When does a star of 2 + 5 relativistic bosons with masses 1 and 3 collapse?

In the 3D continuum, H = Σ √(pᵢ² + mᵢ²) − GΣ mᵢmⱼ/rᵢⱼ, with ħ = c = 1. The bosons are 2 of mass 1 (A) and 5 of mass 3 (B). Bound G*, the coupling beyond which H has no lower bound.

Final and intermediate bounds are rounded outwards (lower ones down, upper ones up), with each t rounded up. Gaps come from the printed bounds.

1. Sharing out the pairs. By Kato's inequality, √(p² + m²) ≥ |p| ≥ 2/(πr) about any point. Split each pair's attraction between its two ends, and call a particle's total its load. Then H ≥ 0 if G times every load is at most 2/π. In units of G, the strengths total 1 for AA, 90 for BB and 30 for AB.
Split evenly, each A carries (1 + 0.5·30)/2 = 8 and B carries (90 + 0.5·30)/5 = 21. So G* ≥ 2/(π·21) ≥ 0.03031.
If A takes all of AB, each A carries (1 + 30)/2 = 15.5 and B carries (90)/5 = 18. So G* ≥ 2/(π·18) ≥ 0.03536.

2. A collapsing state. √(p² + m²) ≤ |p| + m, and e^(−ar) has ⟨|p|⟩ = 8a/(3π). Clouds from e^(−ar) and e^(−br) have ⟨1/r₁₂⟩ = ab(a² + 3ab + b²)/(a + b)³, which is 5a/8 at a = b. Put A in e^(−λr) and B in e^(−3λr). The kinetic energy is at most the rest mass plus 136λ/(3π). The attraction is Gλ times 5·1/8 + 90·5·3/8 + 30·3·(1² + 3·3 + 3²)/4³ ≥ 196.09. If that wins, ⟨H⟩ → −∞ as λ grows, so G* ≤ 136/(3π·196.09) ≤ 0.07359.

Result: 0.03536 ≤ G* ≤ 0.07359. Relative to the upper bound, 0.07359, the gaps are 58.8% (even split) and 51.9% (tuned split).

Below collapse, use √(p² + m²) ≥ t|p| + m√(1 − t²) with t ≥ πG·load/2, so that t|p| cancels each load. From above, ⟨√(p² + m²)⟩ ≤ √(⟨p²⟩ + m²). At G = 0.02, t = 0.487, 0.566 puts the lowest energy above 2·√(1 − 0.487²) + 15·√(1 − 0.566²) ≥ 14.112. Step 2's state at λ = 0.24 puts it below 2·√(0.24² + 1²) + 5·√(0.72² + 3²) − 0.02·0.24·196.09 ≤ 16.542, against the rest mass 17.

Second case. The bosons are 2 of mass 1 (A) and 5 of mass 6 (B).

1. Sharing out the pairs. In units of G, the strengths total 1 for AA, 360 for BB and 60 for AB.
Split evenly, each A carries (1 + 0.5·60)/2 = 15.5 and B carries (360 + 0.5·60)/5 = 78. So G* ≥ 2/(π·78) ≥ 0.00816.
If A takes all of AB, each A carries (1 + 60)/2 = 30.5 and B carries (360)/5 = 72. So G* ≥ 2/(π·72) ≥ 0.00884.

2. A collapsing state. Put A in a state so wide that only its rest mass counts and B in e^(−λr). The kinetic energy is at most the rest mass plus 40λ/(3π). The attraction is Gλ times 360·5·1/8 = 225. If that wins, ⟨H⟩ → −∞ as λ grows, so G* ≤ 40/(3π·225) ≤ 0.01887.

Result: 0.00884 ≤ G* ≤ 0.01887. Relative to the upper bound, 0.01887, the gaps are 56.8% (even split) and 53.2% (tuned split).

At G = 0.006, t = 0.288, 0.679 puts the lowest energy above 2·√(1 − 0.288²) + 30·√(1 − 0.679²) ≥ 23.93. Step 2's state at λ = 1.7 puts it below 2 + 5·√(1.7² + 6²) − 0.006·1.7·225 ≤ 30.89, against the rest mass 32.

Third case. The bosons are 2 of mass 2 (A) and 5 of mass 3 (B).

1. Sharing out the pairs. In units of G, the strengths total 4 for AA, 90 for BB and 60 for AB.
Split evenly, each A carries (4 + 0.5·60)/2 = 17 and B carries (90 + 0.5·60)/5 = 24. So G* ≥ 2/(π·24) ≥ 0.02652.
If A takes 0.67 of AB, each A carries (4 + 0.67·60)/2 = 22.1 and B carries (90 + 0.33·60)/5 = 21.96. So G* ≥ 2/(π·22.1) ≥ 0.02880.

2. A collapsing state. Put A in e^(−3λr) and B in e^(−4λr). The kinetic energy is at most the rest mass plus 208λ/(3π). The attraction is Gλ times 4·5·3/8 + 90·5·4/8 + 60·3·4·(3² + 3·3·4 + 4²)/7³ ≥ 360.54. If that wins, ⟨H⟩ → −∞ as λ grows, so G* ≤ 208/(3π·360.54) ≤ 0.06122.

Result: 0.02880 ≤ G* ≤ 0.06122. Relative to the upper bound, 0.06122, the gaps are 56.7% (even split) and 53.0% (tuned split).

At G = 0.02, t = 0.695, 0.690 puts the lowest energy above 4·√(1 − 0.695²) + 15·√(1 − 0.690²) ≥ 13.733. Step 2's state at λ = 0.21 puts it below 2·√(0.63² + 2²) + 5·√(0.84² + 3²) − 0.02·0.21·360.54 ≤ 18.257, against the rest mass 19.